A one-dimensional mixture of four Bose gases with contact repulsion

Spinless particles fill an infinite line, with ħ = 1, total density 1 and pair potentials λc δ(x − x′). We bound the ground-state energy per particle, E, at λ = 0.05, 0.1, 1 and 2.

Species | Density | Mass | c with A | c with B | c with C | c with D
A (boson) | 0.1 | 1 | 4 | 2 | 1 | 1
B (boson) | 0.3 | 2 | 2 | 3 | 3 | 2
C (boson) | 0.3 | 0.5 | 1 | 3 | 4 | 2
D (boson) | 0.3 | 0.5 | 1 | 2 | 2 | 4

Bounds on E and e(γ) are rounded outwards (lower ones down, upper ones up). Gaps come from the printed numbers.

A Lieb–Liniger gas of density n, inverse mass μ and coupling g has the energy density μn³e(γ)/2, with γ = g/(μn). Here e rises from γ at weak coupling to π²/3, and is enclosed from its integral equation, at the unrounded γ. The lowest state of any symmetry is bosonic, so this is a lower bound for any set of species that share μ and g. Split H into such pieces, where the μ's of those that hold a species add to at most its 1/mass, and the g's of those that hold a pair to at most its λc. The pieces' energies add to a lower bound.

λ | Piece | n | μ | g | γ | e(γ) ≥ | Energy
0.05 | ABCD | 1 | 0.21 | 0.05 | 0.238 | 0.1924 | 0.02020
0.05 | BCD | 0.9 | 0.18 | 0.05 | 0.309 | 0.2420 | 0.01588
0.05 | BC | 0.6 | 0.11 | 0.05 | 0.758 | 0.5143 | 0.00611
0.05 | A | 0.1 | 0.79 | 0.15 | 1.90 | 1.014 | 0.00040
0.05 | C | 0.3 | 1.5 | 0.05 | 0.111 | 0.09619 | 0.00195
0.05 | D | 0.3 | 1.61 | 0.1 | 0.207 | 0.1698 | 0.00369
So E ≥ 0.0482. Unused coupling: AB 0.05.
0.1 | ABCD | 1 | 0.21 | 0.1 | 0.476 | 0.3512 | 0.03688
0.1 | BCD | 0.9 | 0.18 | 0.1 | 0.617 | 0.4358 | 0.02859
0.1 | BC | 0.6 | 0.108 | 0.1 | 1.54 | 0.8797 | 0.01026
0.1 | A | 0.1 | 0.79 | 0.3 | 3.80 | 1.541 | 0.00061
0.1 | C | 0.3 | 1.502 | 0.1 | 0.222 | 0.1807 | 0.00366
0.1 | D | 0.3 | 1.61 | 0.2 | 0.414 | 0.3120 | 0.00678
So E ≥ 0.0867. Unused coupling: AB 0.1.
1 | ABCD | 1 | 0.31 | 1 | 3.23 | 1.4096 | 0.2185
1 | BCD | 0.9 | 0.19 | 0.81 | 4.74 | 1.7241 | 0.1194
1 | CD | 0.6 | 0.22 | 0.19 | 1.44 | 0.83731 | 0.0199
1 | A | 0.1 | 0.69 | 3 | 43.5 | 3.0075 | 0.0010
1 | C | 0.3 | 1.28 | 2 | 5.21 | 1.8025 | 0.0311
1 | D | 0.3 | 1.28 | 2 | 5.21 | 1.8025 | 0.0311
So E ≥ 0.421. Unused coupling: AB 1, BB 1.19, BC 1.19, BD 0.19.
2 | ABCD | 1 | 0.43 | 2 | 4.65 | 1.709 | 0.3674
2 | BCD | 0.9 | 0.067 | 0.42 | 6.97 | 2.038 | 0.0498
2 | CD | 0.6 | 0.86 | 1.58 | 3.06 | 1.368 | 0.1271
2 | A | 0.1 | 0.57 | 6 | 105 | 3.168 | 0.0009
2 | B | 0.3 | 0.003 | 3.58 | 3980 | 3.286 | 0.0001
2 | C | 0.3 | 0.643 | 4 | 20.7 | 2.741 | 0.0238
2 | D | 0.3 | 0.643 | 4 | 20.7 | 2.741 | 0.0238
So E ≥ 0.592. Unused coupling: AB 2, BC 3.58, BD 1.58.

From above, a group of species shares one Lieb–Liniger wavefunction, with μ averaged over its particles and g over its pairs. Groups that overlap are independent, and add the mean field λc n n′ for each two of their species. Separate domains divide the line; n is then the density inside one, and its energy is weighted by its share.

λ | Group | Domain (share) | n | μ | g | γ | e(γ) ≤ | Energy
0.05 | A | 1 (1) | 0.1 | 1 | 0.2 | 2.00 | 1.0504 | 0.00053
0.05 | BC | 1 (1) | 0.6 | 1.25 | 0.1625 | 0.217 | 0.17691 | 0.02388
0.05 | D | 1 (1) | 0.3 | 2 | 0.2 | 0.333 | 0.25883 | 0.00699
Mean field adds 0.02400, so E ≤ 0.0554.
0.1 | A | 1 (1) | 0.1 | 1 | 0.4 | 4.00 | 1.585 | 0.00079
0.1 | BC | 1 (1) | 0.6 | 1.25 | 0.325 | 0.433 | 0.3244 | 0.04379
0.1 | D | 1 (1) | 0.3 | 2 | 0.4 | 0.667 | 0.4641 | 0.01253
Mean field adds 0.04800, so E ≤ 0.1052.
1 | A | 1 (0.72) | 5/36 | 1 | 4 | 28.8 | 2.879 | 0.0028
1 | CD | 1 (0.72) | 5/6 | 2 | 3 | 1.80 | 0.9788 | 0.4078
1 | B | 2 (0.28) | 15/14 | 0.5 | 3 | 5.60 | 1.863 | 0.1604
Mean field adds 0.0833, so E ≤ 0.655.
2 | A | 1 (0.73) | 10/73 | 1 | 8 | 58.4 | 3.076 | 0.0029
2 | CD | 1 (0.73) | 60/73 | 2 | 6 | 3.65 | 1.510 | 0.6120
2 | B | 2 (0.27) | 10/9 | 0.5 | 6 | 10.8 | 2.365 | 0.2190
Mean field adds 0.1644, so E ≤ 0.999.

Method | λ = 0.05 | λ = 0.1 | λ = 1 | λ = 2
E ≥, pieces of one species (0.09 s per λ) | 0.0188 | 0.0329 | 0.128 | 0.156
E ≥, pieces of up to two species (0.1 s) | 0.0388 | 0.0697 | 0.336 | 0.456
E ≥, pieces of up to three species (0.2 s) | 0.0480 | 0.0862 | 0.404 | 0.572
E ≥, pieces of up to four species (0.2 s) | 0.0482 | 0.0867 | 0.421 | 0.592
E ≤, all independent | 0.0564 | 0.1080 | 0.879 | 1.657
E ≤, one group | 0.0557 | 0.1056 | 0.695 | 1.068
E ≤, all apart | 0.0779 | 0.1450 | 0.837 | 1.200
E ≤, best grouping | 0.0554 | 0.1052 | 0.655 | 0.999
best gap/upper bound | 13% | 18% | 36% | 41%